An electron in a layer with an electric field and a magnetic field: Temple and Lehmann bounds

In effective atomic units, H = −½ d²/dz² + 5z + 0.125(z − 0.5)² acts in the 1D continuum region 0 < z < 2, with ψ = 0 on both walls. The electric force is 5, towards the left wall. A magnetic field B = 0.5 lies in the plane of the walls, and the momentum along them centres its parabola at z = 0.5. Enclose E, the lowest level.

Bounds, including intermediate ones, are rounded outwards (lower ones down, upper ones up). Gaps and percentages come from the printed numbers.

If E < ρ ≤ E₂, the second level, then (H − E)(H − ρ) ≥ 0. That gives Temple's E ≥ ⟨H⟩ − variance/(ρ − ⟨H⟩) whenever ⟨H⟩ < ρ. Since 0.03125 + 4.875z + 0.125z² ≥ 0.03125, and the second level without it is at least 4.934, E₂ ≥ 4.965. For a higher floor, a polynomial with one node whose local energy Hψ/ψ is proved to exceed 10.17 shows that E₂ does too. Rounding down, take ρ = 10.1.

Put z = 2x and write ψ = f(x). On 0 < x < 1,
  Hf = [−4f″ + (1 + 312x + 16x²)f]/32.
The measure is dx, and f needs f(0) = 0 and f(1) = 0. The first three basis functions are
  f₁ = x − x²,  Hf₁ = 1/4 + (1/32)x + (311/32)x² − (37/4)x³ − ½x⁴
  f₂ = x² − x³,  Hf₂ = −1/4 + (3/4)x + (1/32)x² + (311/32)x³ − (37/4)x⁴ − ½x⁵
  f₃ = x³ − x⁴,  Hf₃ = −(3/4)x + (3/2)x² + (1/32)x³ + (311/32)x⁴ − (37/4)x⁵ − ½x⁶
i, j | ⟨fᵢ, fⱼ⟩ | ⟨fᵢ, Hfⱼ⟩ | ⟨Hfᵢ, Hfⱼ⟩
1, 1 | 1/30 | 1411/6720 | 941053/645120
1, 2 | 1/60 | 15/128 | 1210997/1290240
2, 2 | 1/105 | 97/1260 | 122563/168960
1, 3 | 1/105 | 367/5040 | 771217/1182720
2, 3 | 1/168 | 851/16128 | 15766213/28385280
3, 3 | 1/252 | 17267/443520 | 4094999/8785920

Alone, f₁ has ⟨H⟩ = 1411/224 ≈ 6.299 and variance 4.083. Subtracting 4.083/3.801 ≈ 1.074 gives E ≥ 5.22.
The 2×2 secular equation 21504ε² − 357440ε + 1317613 = 0 has roots 5.5182 and 11.104 (rounded up), so E ≤ 5.5182. Lehmann's vector, which maximizes the Temple bound, is near
  f = 2f₁ − f₂ = 2x − 3x² + x³,
  Hf = 3/4 − (11/16)x + (621/32)x² − (903/32)x³ + (33/4)x⁴ + ½x⁵,
with ⟨H⟩ = 4517/768 ≈ 5.8815 and variance 2.236. Subtracting 2.236/4.219 ≈ 0.5300 gives E ≥ 5.351.
The 3×3 secular equation ε³ − 34.45360ε² + 352.4610ε − 1062.885 ≈ 0 has roots 5.5031, 10.427 and 18.524 (rounded up), so E ≤ 5.5031. Lehmann's vector is near
  f = 2f₁ + f₂ − 2f₃ = 2x − x² − 3x³ + 2x⁴,
  Hf = 1/4 + (37/16)x + (527/32)x² − (283/32)x³ − (475/16)x⁴ + 18x⁵ + x⁶,
with ⟨H⟩ = 165819/27808 ≈ 5.9630 and variance 2.248. Subtracting 2.248/4.137 ≈ 0.5434 gives E ≥ 5.419.

More polynomials close the gap, which is given relative to Δ = E₂ − E ≈ 4.72:
functions | Ritz upper | Temple with Ritz's vector | Lehmann lower | gap/Δ | seconds
1 | 6.3 | 5.2 | 5.2 | 0.23 | 0.001
2 | 5.52 | 5.09 | 5.35 | 0.036 | 0.002
3 | 5.504 | 5.040 | 5.422 | 0.017 | 0.003
4 | 5.470 | 5.357 | 5.457 | 0.0028 | 0.004
6 | 5.46144 | 5.45853 | 5.46056 | 1.9e-4 | 0.008
8 | 5.4613698 | 5.4613665 | 5.4613686 | 2.5e-7 | 0.01
11 | 5.46136969966 | 5.46136969906 | 5.46136969949 | 3.6e-11 | 0.02

The lower bound that each floor gives, with three functions:
floor | ρ | Lehmann
potential's minimum | 4.965 | no bound
local energy | 10.17 | 5.4327
At ρ = 10.1, raising the lower bound from 5.422 to 5.46136969949 closes 48% of the 3-function gap.

The lowest level of H + gz is concave in g, with slope ⟨z⟩. Local-energy bounds put it above 5.53203 at g = 0.1, above 5.39031 at g = −0.1 and below 5.46137 at g = 0. The two chords give 0.7066 ≤ ⟨z⟩ ≤ 0.7106.